A particle in an undecomino with three partitions

· · A B C
D E F G H
I J K · ·

A to K are unit squares. Walls of zero thickness stand between C and H, between E and J and between F and K. Bound the lowest eigenvalue λ of the continuum −∇² in the lettered region, with ψ = 0 on its walls. Where is the coarse lower bound's slack?

Bounds are rounded outwards (lower ones down, upper ones up). Gaps come from the printed bounds.

Enlarging the region lowers λ, so the enclosing 5×3 box gives λ ≥ π²(1/25 + 1/9) ≥ 1.491. Rounding it into a disc of the same area 11 also lowers it (Faber–Krahn), so λ ≥ 2.4048²π/11 ≥ 1.651. Along a wall-to-wall chord of length ℓ, the kinetic energy is at least π²/ℓ² per unit probability. Summed over the axis-parallel chords through a point, 1/ℓ² is 1/25 + 1/4 = 29/100 in D, F and G; 1/9 + 1/4 = 13/36 in A, B and I; 1/25 + 1 = 26/25 in E and H; 1/9 + 1 = 10/9 in C, J and K. So λ ≥ 29π²/100 ≥ 2.862.

The inscribed 2×2 rectangle ABFG gives λ ≤ π²/2 ≤ 4.935. A better trial state mixes the normalized ground states of three rectangles, each extended by zero: u₁ on ABFG (2×2, level 4.935), u₂ on DEFGH (5×1, level 10.27) and u₃ on ABC (3×1, level 10.97). Where they overlap, (∫uᵢuⱼ, ∫∇uᵢ·∇uⱼ) is (0.442, 1.27) for u₁u₂; (0.486, 1.74) for u₁u₃. These are rounded to the safe side, and ψ = 10u₁ + 2u₂ + u₃ has ∫ψ² ≥ 132.4 and ∫|∇ψ|² ≤ 631.15, so λ ≤ 4.767.

Hersch's method gives each shared edge its own number p, and adds p∫ψ² over that edge to the energy on one side and −p∫ψ² on the other, which changes nothing in total. Each square then separates into intervals with these Robin coefficients at their ends (∞ at walls), and λ is at least the lowest square's level. The table gives each interval's two coefficients and its ground state, with rounded constants and coordinates measured within the square, and adds up the exact levels, each rounded down.

square | x ends: ground state | y ends: ground state | level ≥
A | (∞, −0.15): sin(1.47x) | (−0.29, ∞): sin(1.36(1−y)) | 2.15 + 1.85 = 4.00
B | (0.15, 2.46): sin(1.23(1−x) + 0.46) | (0.01, ∞): sin(1.58(1−y)) | 1.51 + 2.48 = 3.99
C | (−2.46, ∞): sinh(2.42(1−x)) | (∞, ∞): sin(πy) | −5.87 + 9.86 = 3.99
D | (∞, −1.22): sinh(0.831x) | (1.48, ∞): sin(2.17(1−y)) | −0.69 + 4.70 = 4.01
E | (1.22, −2.41): cosh(2.42x + 0.55) | (∞, ∞): sin(πy) | −5.87 + 9.86 = 3.99
F | (2.41, −0.18): sin(0.999x + 0.39) | (∞, 0.29): sin(1.74y) | 0.99 + 3.01 = 4.00
G | (0.18, 2.46): sin(1.25(1−x) + 0.47) | (∞, −0.01): sin(1.56y) | 1.55 + 2.44 = 3.99
H | (−2.46, ∞): sinh(2.42(1−x)) | (∞, ∞): sin(πy) | −5.87 + 9.86 = 3.99
I | (∞, 2.42): sin(2.37x) | (∞, −1.48): sinh(1.26y) | 5.60 − 1.59 = 4.01
J | (−2.42, 2.46): sinh(2.42(1−x) + 2.4) | (∞, ∞): sin(πy) | −5.86 + 9.86 = 4.00
K | (−2.46, ∞): sinh(2.42(1−x)) | (∞, ∞): sin(πy) | −5.87 + 9.86 = 3.99

Hence λ ≥ 3.99, set by B, C, E, G, H and K. Subdividing tightens this. Each row below uses the optimal p on its grid for the lower bound, and Rayleigh–Ritz with piecewise biquadratic functions for the upper one. Graded parts grow as 1:3:5:… from both ends.

parts per side | numbers p | functions | lower | upper | gap/upper | time
1 | 11 | 23 | 4.00 | 4.41 | 9.3% | 8 ms
2 equal | 66 | 133 | 4.07 | 4.32 | 5.8% | 20 ms
4 equal | 308 | 617 | 4.15 | 4.29 | 3.3% | 40 ms
8 equal | 1320 | 2641 | 4.203 | 4.274 | 1.7% | 0.1 s
8 graded | 1320 | 2641 | 4.233 | 4.264 | 0.73% | 0.1 s
16 graded | 5456 | 10913 | 4.2511 | 4.2605 | 0.22% | 0.6 s

The certificate's 3.99 closes 81% of the gap between the chords' 2.862 and the upper bound 4.2605.

With undivided squares, the best p makes all 11 levels equal, and their Lagrange multipliers act as probabilities. On the best trial state the 11 inequalities have a total slack of 4.2605 − 4.00 ≈ 0.26. The shares, uncertified, are:

square | multiplier | trial probability | slack
G | 27.4% | 27.5% | 26.9%
B | 27.7% | 26.9% | 25.3%
F | 22.7% | 23.5% | 24.3%
A | 18.0% | 19.6% | 3.7%
H, C (each) | 1.5% | 0.9% | 8.2%
E | 1.2% | 0.7% | 3.3%
the other four together | <0.1% | <0.1% | 0.1%